Lower bounds from spin-reflection positivity for a C₁₂H₁₂ non-Kekulé diradical with one square in the Pariser–Parr–Pople model

The molecule is C₁₂H₁₂, with the SMILES [CH2]C=CC(=CC=C)C1=CC([CH2])=C1. Its 12 carbons, numbered in that order, have one π orbital each, and the 12 bonds are 1–2–…–7, 8–9–10–11, 4–8, 8–12 and 10–12. The Hamiltonian is H = −t Σ hᵢⱼ + U Σ nᵢ↑nᵢ↓ + Σ Vᵢⱼ(nᵢ − 1)(nⱼ − 1), where hᵢⱼ = Σσ (c†ᵢσ cⱼσ + h.c.) hops along a bond. Here t = 2.4 eV and U = 8 eV. The geometry is idealized as flat, with bonds of 1.4 Å, regular rings, radial bonds from the rings and 120° angles in the chains; 1–2–3–4, 2–3–4–5, 8–4–5–6, 3–4–8–9 and 4–5–6–7 are trans. The last sum has each pair of atoms once. At r Å apart, Vᵢⱼ is the screened form U/(2√(1 + 0.6117r²)) rounded to 0.01 eV, which at the shortest distances gives 2.70 eV at 1.40 Å, 2.17 eV at 1.98 Å and 1.87 eV at 2.42 Å.

E(M) is the lowest energy of this finite lattice model with 12 π electrons and Sᶻ = M, that is, with total spin at least M. We certify these energies and the spin gap.

Bounds are rounded outwards (lower ones down, upper ones up), unless marked ≈. Differences and percentages come from the printed numbers, and errors marked < are rounded up.

Atoms 1, 3, 5, 7, 8 and 10 form one sublattice, against six in the other, and we start from half the difference, M = 0. Exchange particles and holes for the down spins, with a sign on one sublattice. A state becomes a 924×924 matrix W, indexed by the occupations a of six up electrons and b of six down holes. H acts as L(W) = TW + WT + D∘W, where T is the spinless hopping, ∘ multiplies entries, and D(a, b) = ½Σᵢⱼ Vᵢⱼ(aᵢ − bᵢ)(aⱼ − bⱼ) with Vᵢᵢ = 8 eV. Moving one electron from atom 1 to 2 costs D = 8 − 2.7 = 5.3 eV. The matrix V has no eigenvalue below 4.59 eV, so the cross term −a·Vb is minus a Gram matrix.

Replacing a Hermitian W by |W| can't raise that term and changes no other, so some lowest state has W₀ ⪰ 0 (Lieb). If W ≻ 0 and L(W) ⪰ eW, then E(0) tr(W₀W) = tr(W₀L(W)) ≥ e tr(W₀W). This matrix form of Barta's bound needs only 924×924 factorizations for 853,776 amplitudes. The Hückel levels are ±5.623, ±4.353, ±3.394, ±2.400, ±1.130 and 0 (twice) eV. W = 1 has L(W) = 2T, so the lowest six give e ≈ 2×(−16.900) = −33.800 eV. The best determinant found gives −19.60933 eV and a converged Lanczos vector −21.43618 eV. Errors below are measured from the latter, as shares of the correlation energy between the two, 1.82685 eV.

The matrix exp(−βT) is a projected spin-density-wave state, and multiplying its entries by exp(−gD), a Jastrow factor, keeps it positive (β and g are in 1/eV). With tr W² = 1 and δ = 10⁻⁷ added to the diagonal, the largest e and the Rayleigh quotient bracket E(0) (a dash is below −100):

β | g = 0 | g = 0.02 | g = 0.05 | g = 0.07 | g = 0.1
0.2 | [−24.2, −17.9] | [−24.5, −17.2] | [−25.3, −16.0] | [−25.9, −15.1] | [−26.7, −13.7]
0.4 | [–, −20.0] | [−59, −20.3] | [−23.0, −20.3] | [−23.0, −20.0] | [−23.8, −19.1]
0.5 | [–, −19.8] | [−88, −20.48] | [−27.4, −20.84] | [−22.5, −20.74] | [−23.2, −20.1]
1 | [–, −18.8] | [–, −19.8] | [−54, −20.83] | [−39, −21.13] | [−30.7, −21.07]
2 | [–, −18.3] | [–, −19.3] | [−85, −20.48] | [−66, −20.87] | [−51, −20.96]
5 | [–, −18.1] | [–, −19.2] | [–, −20.3] | [–, −20.74] | [−87, −20.86]

The best lower bound here, at β = 0.5 and g = 0.07, errs by 58%, and the best upper bound, at β = 1 and g = 0.07, by 17%. The latter state's own lower bound is worse than that of W = 1. Lanczos vectors grown from W = 1 needn't be positive, so δ is tuned for their lower bounds.

steps | least eigenvalue of W | δ | E(0) ≥ | error | E(0) ≤ | error
4 | −0.03 | 0.1 | −27.29 | 320% | −17.753 | 202%
8 | −0.006 | 0.03 | −23.61 | 119% | −21.012 | 23%
12 | −0.005 | 0.1 | −26.94 | 301% | −21.361 | 4.1%
16 | −9×10⁻⁴ | 0.01 | −24.92 | 191% | −21.426 | 0.56%
24 | −8×10⁻⁵ | 3×10⁻⁴ | −22.26 | 45% | −21.43604 | 0.0077%
32 | −5×10⁻⁶ | 3×10⁻⁵ | −21.475 | 2.1% | −21.43618 | <0.0006%

After 96 Lanczos steps, W's eigenvalues begin 0.600, 0.597, 0.181, 0.180 and 0.168, and two of the 924 are below 10⁻⁷. With δ = 10⁻⁹ it proves −21.43619 ≤ E(0) ≤ −21.43618 eV, in 13 s. Other sectors go the same way.

M | size of W | free electrons | E(M) ≥ | E(M) ≤ | E(M) − E(M − 1)
0 | 924 | −33.800 | −21.4362 | −21.4361 | –
1 | 792 | −33.800 | −21.3436 | −21.3435 | [0.0925, 0.0927]
2 | 495 | −31.540 | −20.0033 | −20.0032 | [1.3402, 1.3404]
3 | 220 | −26.740 | −16.7925 | −16.7924 | [3.2107, 3.2109]
4 | 66 | −19.952 | −12.6263 | −12.6262 | [4.1661, 4.1663]
5 | 12 | −11.246 | −7.1470 | −7.1469 | [5.4792, 5.4794]
6 | 1 | 0.000 | 0.0000 | 0.0000 | [7.1469, 7.1470]

So the ground state is a singlet, and the lowest state of higher spin is 0.0925 to 0.0927 eV above it, against 0.000 eV for free electrons.